Lower bounds from smaller clusters, for charges (−3, −1, +6, −2) of masses (5, 3, 1.5, 1) in a plane

Four point charges move in a continuous plane, with H = Σ pᵢ²/2mᵢ + Σᵢ<ⱼ qᵢqⱼ/rᵢⱼ and ħ = 1. Particles 1 to 4 have charges −3, −1, +6, −2 and masses 5, 3, 1.5, 1. E is the bottom of the spectrum, at zero total momentum. Labels such as 13 name groups of particles. Bound E by splitting H.

Bounds are rounded outwards (lower ones down, upper ones up). Gaps, and percentages of them, come from the printed numbers.

If H is split into pieces, E is at least the sum of their ground energies. An attraction −g/r with kinetic energy νk²/2, where the momentum k is conjugate to the separation, has the ground energy −2g²/ν. An isolated pair has ν = 1/mᵢ + 1/mⱼ:
attracting pairs | g | ν | energy alone
13 | 18 | 13/15 | −747.7
23 | 6 | 1 | −72
34 | 12 | 5/3 | −172.8

Drop the repulsions (12, 14, 24) and divide each particle's kinetic energy equally among its attractions. Rounded down, the pairs get ν₁₃ = 0.4222; ν₂₃ = 5/9; ν₃₄ = 11/9, so E ≥ −2[324/0.4222 + 36/(5/9) + 144/(11/9)] ≥ −1900.1. Better, particle 3 gives all to 13. Then ν₁₃ = 13/15; ν₂₃ = 1/3; ν₃₄ = 1, and E ≥ −2[324/(13/15) + 36/(1/3) + 144/1] ≥ −1251.7.

At zero total momentum p₁ can be eliminated, and any combination Σcₙpₙ with cⱼ − cᵢ = 1 (and c₁ = 0) is conjugate to the separation of i and j. A semidefinite program picks
k₁₃ = 0.336p₂ + p₃ + 0.395p₄, ν₁₃ = 0.838
k₂₃ = −0.854p₂ + 0.146p₃ − 0.052p₄, ν₂₃ = 0.596
k₃₄ = 0.052p₂ − 0.106p₃ + 0.894p₄, ν₃₄ = 1.335
To three decimals, Σνk² is 0.533p₂² + 0.866p₃² + 1.199p₄² + 0.4p₂·p₃ + 0.399p₂·p₄ + 0.4p₃·p₄, and twice the kinetic energy is 0.533p₂² + 0.867p₃² + 1.2p₄² + 0.4p₂·p₃ + 0.4p₂·p₄ + 0.4p₃·p₄. Unrounded, the latter minus the former is positive semidefinite. So E ≥ −2[324/0.838 + 36/0.596 + 144/1.335] ≥ −1109.9.

A triple can also keep part of a repulsion. Each takes a positive part of the kinetic form, which fixes its three ν (rounded here, with their shares of the isolated values; the rest of each is spent in triples that lack that pair). Its energy is at least inf (hφ)/φ for its Hamiltonian h and any φ > 0 (Barta). Here log φ is a polynomial of 255 terms in compactified distances, and Bernstein expansions verify the infimum. With optimized shares:
123: potential −7.2/r₁₃ − 4.02/r₂₃ + 3/r₁₂, with ν₁₃ = 0.3470 (40%), ν₂₃ = 0.5021 (50%), ν₁₂ = 0.2149 (40%). Its pair 13 alone would have −298.8, and the triple is above −311.78.
134: potential −10.8/r₁₃ − 9.36/r₃₄ + 6/r₁₄, with ν₁₃ = 0.5186 (60%), ν₃₄ = 1.1405 (68%), ν₁₄ = 0.7186 (60%). Its pair 13 alone would have −449.8, and the triple is above −487.23.
234: potential −1.98/r₂₃ − 2.64/r₃₄ + 2/r₂₄, with ν₂₃ = 0.2806 (28%), ν₃₄ = 0.4340 (26%), ν₂₄ = 0.3920 (29%). Its pair 34 alone would have −32.12, and the triple is above −36.34.
So E ≥ −311.78 − 487.23 − 36.34 ≥ −835.4.

From above, 200 correlated Gaussians give E ≤ −824.1, in ball arithmetic. Relative to that energy:
pieces | E ≥ | gap | seconds
pairs, equal shares | −1900.1 | 131% | –
pairs, tuned shares | −1251.7 | 52% | –
pairs, mixed momenta | −1109.9 | 35% | 0.04
triples | −835.4 | 1.4% | 120
Thus −835.4 ≤ E ≤ −824.1, from the row for triples. Triples close 96% of the gap that pairs leave.

The rest is uncertified. The triples' own trial energies add up to −830.4, so up to about 44% of their gap comes from bounding them, and the rest from the splitting. With the repulsions dropped, the best triples would give about −1090. In the Gaussian state the repulsion is 49.8 (12), 102 (14) and 19.9 (24), or 60% of the pairs' gap of 285.8. Each triple's mean in that state exceeds its bound. The last column is the loss, relative to |E|, of the best splitting without that triple and its copies.
triple | mean | excess, over all copies | loss without it
123 | −307.60 | 4.18 | 10%
134 | −483.04 | 4.19 | 18%
234 | −33.50 | 2.84 | 2.6%

The relaxations' optimal ⟨1/r⟩, beside the Gaussian state's:
pairs | coupling | pairs' optimum | triples' optimum | Gaussians
12 | +3 | dropped | 17 | 16.6
13 | −18 | 85.9 | 82 | 82.7
14 | +6 | dropped | 17 | 17.0
23 | −6 | 40.3 | 19 | 17.6
24 | +2 | dropped | 9.1 | 9.96
34 | −12 | 36.0 | 19 | 18.8